Sums of squares for the gap of a qutrit chain with a matrix-product ground state

On an infinite chain with the states |0⟩, |1⟩, |2⟩, Ω has amplitudes ⋯A(s₁)A(s₂)⋯, where
A(0) = [[2,1,0], [0,0,0], [0,0,0]]
A(1) = [[0,0,2], [0,0,0], [1,0,0]]
A(2) = [[0,0,0], [1,0,0], [0,0,0]]
In H = Σhᵢ, each h = P₁ + P₂ + 2P₃ + 2P₄ + P₅ acts on 3 adjacent sites. The P's project on the spans of these orthogonal vectors (squared norms in brackets):
P₁: φ₁ = |010⟩ (1); φ₂ = |012⟩ (1); φ₃ = |022⟩ (1); φ₄ = |112⟩ (1); φ₅ = |120⟩ (1); φ₆ = |121⟩ (1); φ₇ = |122⟩ (1); φ₈ = |210⟩ (1); φ₉ = |212⟩ (1); φ₁₀ = |220⟩ (1); φ₁₁ = |221⟩ (1); φ₁₂ = |222⟩ (1)
P₂: φ₁₃ = |000⟩ − 2|110⟩ (5); φ₁₄ = 2|000⟩ − 10|020⟩ + |110⟩ (105)
P₃: φ₁₅ = 2|021⟩ + 2|102⟩ − |111⟩ (9); φ₁₆ = 9|001⟩ − 20|021⟩ + 16|102⟩ − 8|111⟩ (801)
P₄: φ₁₇ = 2|002⟩ − |011⟩ (5)
P₅: φ₁₈ = 2|202⟩ − |211⟩ (5)
Bound the bulk gap Δ.

All bounds are rounded outwards (lower ones down, upper ones up). The percentage width comes from the printed bounds, as does the percentage after “at least”, which is rounded down.

The entries of A(s₁)A(s₂)A(s₃) give the 3-site states that occur in Ω:
(1,1): 8|000⟩ + 2|002⟩ + 4|011⟩ + 2|020⟩ + 4|110⟩
(1,2): 4|000⟩ + |020⟩ + 2|110⟩
(1,3): 8|001⟩ + 2|021⟩ + 4|111⟩
(2,1): 4|200⟩ + |202⟩ + 2|211⟩
(2,2): 2|200⟩
(2,3): 4|201⟩
(3,1): 4|100⟩ + |102⟩ + 2|111⟩
(3,2): 2|100⟩
(3,3): 4|101⟩
They span 9 of 27 dimensions. Products of length 3 span all 3×3 matrices and 4 sites have exactly 9 zero-energy states. So on any longer stretch those differ only by their end indices, and Ω is the infinite chain's only one.

The transfer map E(X) = ΣA(s)XA(s)ᵀ is [[4,2,2,1,4], [0,0,0,0,0], [0,0,0,0,0], [1,0,0,0,0], [1,0,0,0,0]] on X₁₁,X₁₂,X₂₁,X₂₂,X₃₃, [[0,2], [2,0]] on X₁₃,X₃₁ and 0 on X₂₃ (likewise transposed). From (x + 2)(x + 1)x⁵(x − 2)(x − 5) = 0 its top eigenvalue is λ = 5, with left eigenvector L = [[5,2,0], [2,1,0], [0,0,4]] and right R = diag(5, 1, 1). The next in modulus is 2, so the correlation length is 1.09.

Upper bound. Superpose, with phases zˣ = e^(ikx), the states in which site x has B in place of A, where B(0) = e₁₃, B(1) = −e₁₁, B(2) = 0 in matrix units eᵢⱼ. A term of H feels only the copies with B under it, and each φ with N ≠ 0 contributes:
φ | N = ⟨φ|BAA + zABA + z²AAB⟩ | weight × tr(N†LNR)/‖φ‖²
φ₁ | (2−4z)e₁₁ + (1−2z)e₁₂ | 525 − 420 cos k
φ₈ | −2ze₂₁ − ze₂₂ | 21
φ₁₃ | 4ze₃₁ + 2ze₃₂ | 336/5
φ₁₄ | −2ze₃₁ − ze₃₂ | 4/5
φ₁₅ | 2ze₃₃ | 32/9
φ₁₆ | 18ze₁₁ + 16ze₃₃ | 18248/801
φ₁₇ | (−2+4z)e₁₃ | 40 − 32 cos k
φ₁₈ | 2ze₂₃ | 4/5
The sum 681.14 − 452 cos k, over λ³tr(LR) = 3750, is the energy per site: 0.06110 at k = 0. Copies 0,1,2,3 sites apart overlap by 1/5, −1/15, 2/75, −4/375, and the Fourier sum of all overlaps is the squared norm per site, 11/105. So Δ ≤ 0.584. The single mode Σₓe^(ikx)(Oₓ − ⟨O⟩)Ω with O = |1⟩⟨0| and k = 0 gives 0.683. Optimizing B on 1, 2, 3, 4 sites (18, 54, 162, 486 parameters, 2 s) gives Δ ≤ 0.571, 0.5622, 0.5615, 0.5612 at k = 0.

A short certificate, checked exactly, is M = 0.45{h₁,h₂} + 0.55{h₂,h₃} + {h₁,h₃} + ΣᵢΣ_P aᵢ(P) g(P) Pᵢ ≥ 0, where h = Σg(P) P:
P | g | a₁, a₂, a₃ | g − Σa
P₁ | 1 | 0.42, 0.01, 0.33 | 0.24
P₂ | 1 | 0.45, 0.18, 0.13 | 0.24
P₃ | 2 | −0.2, 1, 0.96 | 0.24
P₄ | 2 | −0.1, 1.6, 0.26 | 0.24
P₅ | 1 | −0.2, 2.8, −1.84 | 0.24
The anticommutators have total weight 1 at each distance up to 2, as in H², and farther terms commute and have products ≥ 0. So the translates of M add up to at most H² − 0.24H, and Δ ≥ 0.24.

Lower bounds. Let εₘ be the least nonzero level of m consecutive terms with open ends. Terms more than 2 apart commute, so their products are ≥ 0, and ‖h‖ ≤ 2. Squaring the block and adding its translates, as Knabe did, then gives Δ ≥ (mεₘ − 2² × 2)/(m − 2), which no length below makes positive. More flexibly, a semidefinite program makes Σᵢⱼhᵢhⱼ/(m − |i − j|) − γΣhᵢ/m + Y⊗1 − 1⊗Y ≥ 0 on the block, where Y acts on the excited states of m − 1 terms, within each class of strings that they connect. Over all translates Y cancels and only distant products are missing, so H² ≥ γH and Δ ≥ γ.
m | largest matrix | εₘ ≥ | unknowns in Y | γ | seconds
3 | 18 | 0.3610 | 123 | 0.431 | 0.4
4 | 38 | 0.3479 | 684 | 0.541 | 1
5 | 88 | 0.3503 | 3683 | 0.5537 | 16
6 | 192 | 0.3488 | – | not run | 0.4

What mattered at m = 4. Each version of that inequality is limited by a worst block state (uncertified), whose products at distance 0, 1, … add up to about the best γ, in units of its energy. With Y = 0 it has 5, 1, 56, 38% of its energy on successive terms, whereas Y forces equal shares.
version | % of its energy in the leading parts of h | products by distance | γ
Y = 0 | P₃: 45, P₁: 27, P₄: 19, P₂: 8, the rest: 1 | 1.633, −1.642, −0.099, 0.005 | none
no products beyond distance 2 | P₂: 62, P₁: 19, P₃: 15, P₄: 4, the rest: <1 | 1.183, −0.500, −0.225 | 0.458
full | P₂: 69, P₁: 15, P₃: 14, P₄: 2, the rest: <1 | 1.163, −0.515, −0.137, 0.029 | 0.541
The best trial state puts 53, 32, 9, 5, 1% of its energy in P₁, P₂, P₃, P₄, P₅.

So 0.5537 ≤ Δ ≤ 0.5612, a width of 1.3% of the upper bound. The level ε₆ ≤ 0.3489, with <1, ≈0, 4, 1, 59, 36% of its energy on successive terms, lies at least 36% below Δ: the ends put it inside the bulk gap. A ring of 9 sites has gap 0.560 (uncertified).